Bounds at every coupling for a Coulomb-plus-linear potential in three dimensions

A particle in three dimensions has H = −∇² + V with V = −2/r + gr (ħ²/2m = 1). E₀ is its lowest energy. Enclose E₀ for every g > 0 between two values of a single function.

Bounds are rounded outwards (lower ones down, upper ones up). Percentage gaps come from the rounded numbers as printed.

The ground state has no node, so work among radial states. Here ∇²ψ = ψ″ + 2ψ′/r, with weight r².

With s = 1/⟨1/r⟩, the square ‖ψ′ + aψ‖² ≥ 0 at the best a puts the kinetic energy at or above 1/s², and ⟨r⟩ ≥ s. So E₀ ≥ ε(g), the minimum of Φ(s) = gs − 2/s + 1/s². Setting Φ′ = 0 gives
  g = 2/s³ − 2/s² and ε = 3/s² − 4/s
which is the global minimum, as Φ(t) − ε = (t − s)²[1/s² + gt]/t².

The state ψ = e^(−ar) with a = 1/s saturates the first inequality, but has ⟨r⟩ = 3/(2a) = 3s/2. So ε(g) ≤ E₀ ≤ ε(3g/2), and as g → ∞ the ratio of the bounds tends to (3/2)^(2/3) ≈ 1.31. At g = 1/10, 1 and 10, Φ is least near s = 0.9563, 0.7709 and 0.4725, and at 3/2 times those couplings near 0.9381, 0.7200 and 0.4249.

At three couplings, the last bounds on E₀ and their gap as a share of the kinetic energy are
g | lower | upper | numerical (uncertified) | kinetic energy (uncertified) | gap
1/10 | −0.903 | −0.854 | −0.856 | 1.13 | 4.3%
1 | −0.15 | 0.24 | 0.19 | 1.88 | 21%
10 | 4.97 | 7.21 | 6.84 | 5.27 | 43%